Certified correlations of the spin-½ Heisenberg triangular tube

Each cell n ∈ ℤ has spins aₙ, bₙ and cₙ of length ½ (ħ = 1), and

H = Σₙ [aₙ·aₙ₊₁ + bₙ·bₙ₊₁ + cₙ·cₙ₊₁ − aₙ·bₙ − bₙ·cₙ − aₙ·cₙ].

Bound the mean of O = aₙ·aₙ₊₁, averaged over n, in every ground state, and then other correlations.

Bounds, including those on probabilities, are rounded outwards (lower ones down, upper ones up). Widths and probabilities come from the printed bounds.

The spectrum of O runs from −0.75 to 0.25. A matrix-product state of bond dimension χ = 48 has energy at most U = −1.8323 per cell. A ground state of H is a trial state for H + tΣₙO, so if that operator's energy is at least L(t), then t⟨O⟩ ≥ L(t) − U.

For t = 2, that operator is the sum of the translates of

K = 1.5 a₁·a₂ + 1.5 a₂·a₃ + 0.5 b₁·b₂ + 0.5 b₂·b₃ + c₁·c₂ + 0.2 a₁·b₁ − 1.35 a₂·b₂ + 0.15 a₃·b₃ − 0.35 b₁·c₁ − 0.65 b₂·c₂ + 0.2 a₁·c₁ − 1.2 a₂·c₂.

The lowest sectors of K begin at −3.008 for total spin 0, −3.01804 for 1 and −2.282 for 2. So ⟨O⟩ ≥ (−3.019 + 1.8323)/2 ≥ −0.594.

For t = −1, take

K = 0.45 b₁·b₂ + 0.55 b₂·b₃ + c₁·c₂ − 0.05 a₁·b₁ − 0.3 a₂·b₂ − 0.65 a₃·b₃ + 0.05 b₁·c₁ − 1.05 b₂·c₂ − 0.65 a₁·c₁ − 0.35 a₂·c₂.

The lowest sectors of K begin at −1.599 for total spin 0, −1.680 for 1 and −1.557 for 2. So ⟨O⟩ ≤ (−1.680 + 1.8323)/(−1) ≤ −0.152.

Averaged over translations, any state's density matrix on the consecutive sites a₁, b₁, c₁, a₂, b₂, c₂, a₃, b₃, c₃, a₄, b₄ (written a₁…b₄) has equal marginals on its first and last eight spins. Minimizing the energy over all such matrices, at round values of t picked with hindsight from the optimization below, gives:

t | L(t) | ⟨O⟩
−2 | −1.488 | ≤ −0.172
−1 | −1.505 | ≤ −0.327
−0.5 | −1.703 | ≤ −0.258
2 | −2.809 | ≥ −0.489
5 | −4.239 | ≥ −0.482
10 | −6.692 | ≥ −0.486

With t optimized for each side, and shown rounded, the interval closes as follows. Each row rests on separate certificates, which are not printed. At infinite t, H drops out, which leaves a bound on O alone, such as an end of its spectrum. Any |t| of 100 or more is also shown as infinite. Widths are fractions of the operator's spectral range.

best cluster tried of each length, by L(0) | L(0) | best t (lower, upper) | ⟨O⟩ | width | time
a₁…c₂ | −2.50001 | ∞, −1.164 | −0.75 to −0.067 | 68% | 0.07 s
a₁…a₃ | −2.27101 | ∞, −1.175 | −0.501 to −0.086 | 42% | 0.1 s
a₁…b₃ | −2.081 | ∞, −1.22 | −0.500 to −0.224 | 28% | 0.2 s
a₁…c₃ | −1.917 | 4.6, −1.26 | −0.484 to −0.336 | 15% | 0.2 s
a₁…a₄ | −1.913 | 4.2, −1.27 | −0.482 to −0.337 | 15% | 0.7 s
a₁…b₄ | −1.912 | 4.09, −1.27 | −0.481 to −0.337 | 14% | 2 s

Without any U, a₁…b₄ allows −0.501 to 0.25; with U = −1.49999 (χ = 1), −0.501 to −0.081; with U = −1.581 (χ = 2), −0.501 to −0.142; with U = −1.758 (χ = 4), −0.494 to −0.279; with U = −1.815 (χ = 8), −0.485 to −0.324.

The same method bounds other means. The last two columns, from the density matrix that gives L(0) and from the trial state, are uncertified.

operator | spectral range | proved on a₁…b₄ | width | at L(0) | trial state
aₙ·aₙ₊₁ | 1 | −0.481 to −0.337 | 14% | −0.426 | −0.391
aₙ·bₙ | 1 | 0.100 to 0.25 | 15% | 0.211 | 0.220
cₙ·aₙ₊₁ | 1 | −0.400 to −0.086 | 31% | −0.247 | −0.246
cₙ·aₙ₊₂ | 1 | 0.073 to 0.25 | 18% | 0.210 | 0.188
aₙ·aₙ₊₂ | 1 | 0.123 to 0.25 | 13% | 0.250 | 0.202
cₙ·aₙ₊₃ | 1 | −0.465 to −0.0006 | 46% | −0.247 | −0.166
aₙ·cₙ₊₂ | 1 | 0.062 to 0.25 | 19% | 0.210 | 0.188
aₙ·aₙ₊₃ | 1 | −0.497 to −0.019 | 48% | −0.426 | −0.169

These averages over n have consequences. The spins aₙ and aₙ₊₁ are entangled for at least some n, as −0.337 < −0.25, the limit for separable states, and form a singlet with mean probability 58.7 to 73.1%.